Grand potential of free fermions on the dice lattice at T = 1/2

The infinite dice lattice has sites A, B and C in each cell (r₁,r₂). The bonds are A–B, A–B(−1,0), A–B(0,−1), B–C, B–C(−1,0), B–C(0,−1) and their translates, where a bare letter means cell 0. Spinless fermions hop with the one-particle matrix h, whose elements are −1 on every bond, with site energies 1 on A, C and −1 on B measured from the chemical potential. With Boltzmann's constant 1, bound W = 1/6 − T ln 2 − Ω, where Ω is the grand potential per site.

Bounds are rounded outwards (lower ones down, upper ones up), and the gaps between them come from the printed numbers.

Over h's eigenvalues ε, Ω = ⟨ε⟩/2 − T⟨ln 2cosh(ε/2T)⟩. So W is the mean of g(x) = (1/2) ln cosh(√x) over the spectrum of x = h². As a sum of T ln(1 + x/ν²) over Matsubara frequencies ν, g has derivatives of alternating sign. The absolute entries of h map the site weights (2, 3, 2) to (11, 15, 11), at most 11/2 times as much, so x ≤ 121/4. The site energies anticommute with the hopping, so x ≥ 1.

Summing the squares in a row of hᵏ gives the diagonal of h²ᵏ.
At A and C, h²: 4×1² = 4; h⁴: 4² + 3×2² + 9×1² = 37; h⁶: 3×11² + 4×4² + 9×2² + 9×1² = 472; h⁸: 37² + 3×28² + 6×18² + 3×16² + 6×6² + 6×4² + 12×2² = 6793.
At B, h²: 7×1² = 7; h⁴: 7² + 6×2² = 73; h⁶: 6×11² + 7² + 6×4² + 18×2² = 943; h⁸: 73² + 6×36² + 6×8² + 6×4² = 13585.

For k = 0, 1, …, the moments mₖ = ⟨xᵏ⟩ begin 1, 5, 49, 629, 9057, 138725, 2208913, 36127061. The means of (121/4 − x)xᵏ begin 101/4, 409/4, 3413/4, 39881/4, 540997/4, 7950073/4. Those of (x − 1)xᵏ begin 4, 44, 580, 8428, 129668, 2070188, and with both factors 77, 751, 9117, 125279.

A Gauss, Radau or Lobatto rule replaces the spectrum by a few weighted nodes with the same moments up to order K, fixing none, one or both ends of x's range as nodes. The others are the roots of a polynomial that is orthogonal under the weight which vanishes at those ends. The rule integrates a Hermite interpolant of g, whose remainder has one sign, so rules with a node at 1 give lower bounds and the others upper bounds.
K = 1: Lobatto gives (101/117) g(1) + (16/117) g(121/4) ≈ 0.1872 + 0.3287, so W ≥ 0.515.
   Gauss gives g(5), so W ≤ 0.778.
K = 2: Radau gives (3/5) g(1) + (2/5) g(11) ≈ 0.130 + 0.525, so W ≥ 0.655.
   Radau gives 0.9637 g(409/101) + 0.03628 g(121/4) ≈ 0.6442 + 0.0872, so W ≤ 0.732.
K = 3: Lobatto gives 0.5625 g(1) + 0.42918 g(751/77) + 0.008318 g(121/4) ≈ 0.1220 + 0.5218 + 0.0200, so W ≥ 0.663.
   Gauss, from the roots of x² − 16x + 31, gives 0.7611 g(8 − √33) + 0.2389 g(8 + √33) ≈ 0.3262 + 0.3601, so W ≤ 0.687.
K = 4: Radau, from the roots of 3x² − 64x + 269, gives (6/13) g(1) + 0.391945 g((32 − √217)/3) + 0.146517 g((32 + √217)/3) ≈ 0.10010 + 0.33596 + 0.23838, so W ≥ 0.6744.
   Radau, from the roots of 22179x² − 329008x + 582845, gives 0.729124 g(2.05667) + 0.268627 g(12.7775) + 0.00224941 g(121/4) ≈ 0.2903 + 0.3871 + 0.0054, so W ≤ 0.6828.
K = 5: Lobatto, from the roots of 17251x² − 349952x + 1370605, gives 0.4462 g(1) + 0.38755 g(5.3026) + 0.16583 g(14.983) + 0.0004689 g(121/4) ≈ 0.0968 + 0.3138 + 0.2635 + 0.0011, so W ≥ 0.6752.
   Gauss, from the roots of 3x³ − 78x² + 509x − 610, gives 0.60705 g(1.5406) + 0.28482 g(8.0368) + 0.10813 g(16.423) ≈ 0.19070 + 0.30550 + 0.18164, so W ≤ 0.6779.
K = 6: Radau, from the roots of 22x³ − 699x² + 6442x − 15861, gives (254/631) g(1) + 0.33743 g(3.9323) + 0.184062 g(10.690) + 0.0759687 g(17.150) ≈ 0.0873 + 0.2208 + 0.2372 + 0.1310, so W ≥ 0.6763.
   Radau, from the roots of 1693075x³ − 42142128x² + 259402381x − 294911040, gives 0.58489 g(1.4651) + 0.291814 g(7.4352) + 0.123161 g(15.991) + 0.000131240 g(121/4) ≈ 0.17616 + 0.29734 + 0.20359 + 0.00032, so W ≤ 0.6775.

Gaps are relative to the last row's midpoint, W ≈ 0.677, and some odd K are skipped.
K | W ≥ | W ≤ | gap/W
6 | 0.6763 | 0.6775 | 0.18%
7 | 0.67641 | 0.67674 | 0.049%
8 | 0.67653 | 0.67669 | 0.024%
10 | 0.676564 | 0.676584 | 0.0030%
12 | 0.6765686 | 0.6765714 | 0.00041%
14 | 0.67656922 | 0.67656963 | 6.1×10⁻⁵%
These rules and 20 exact moments took 0.1 s. The high-temperature series begins 5/4 − 49/24 + 629/90 − 51323/1680 ≈ −24.35, with growing terms. Over a range of T, K = 8 gives:
T | W ≥ | W ≤
2 | 0.285994 | 0.285995
1 | 0.478588 | 0.478591
1/2 | 0.67653 | 0.67669
1/4 | 0.82325 | 0.82406
1/8 | 0.9081 | 0.9093

Now reverse the hopping's sign on the A–B(−1,0) bonds.
At A and C, h²: 4×1² = 4; h⁴: 4² + 2² + 9×1² = 29; h⁶: 2×9² + 7² + 4² + 5×2² + 9×1² = 256.
At B, h²: 7×1² = 7; h⁴: 7² + 2×2² = 57; h⁶: 4×9² + 3×7² + 10×2² = 511.
The moments become 1, 5, 115/3, 341, 3233, 95215/3, …, first differing at m₂. With the same K for both models, it takes K = 3 to prove that this lowers Ω, by W ≥ 0.700 against the old bound, W ≤ 0.687.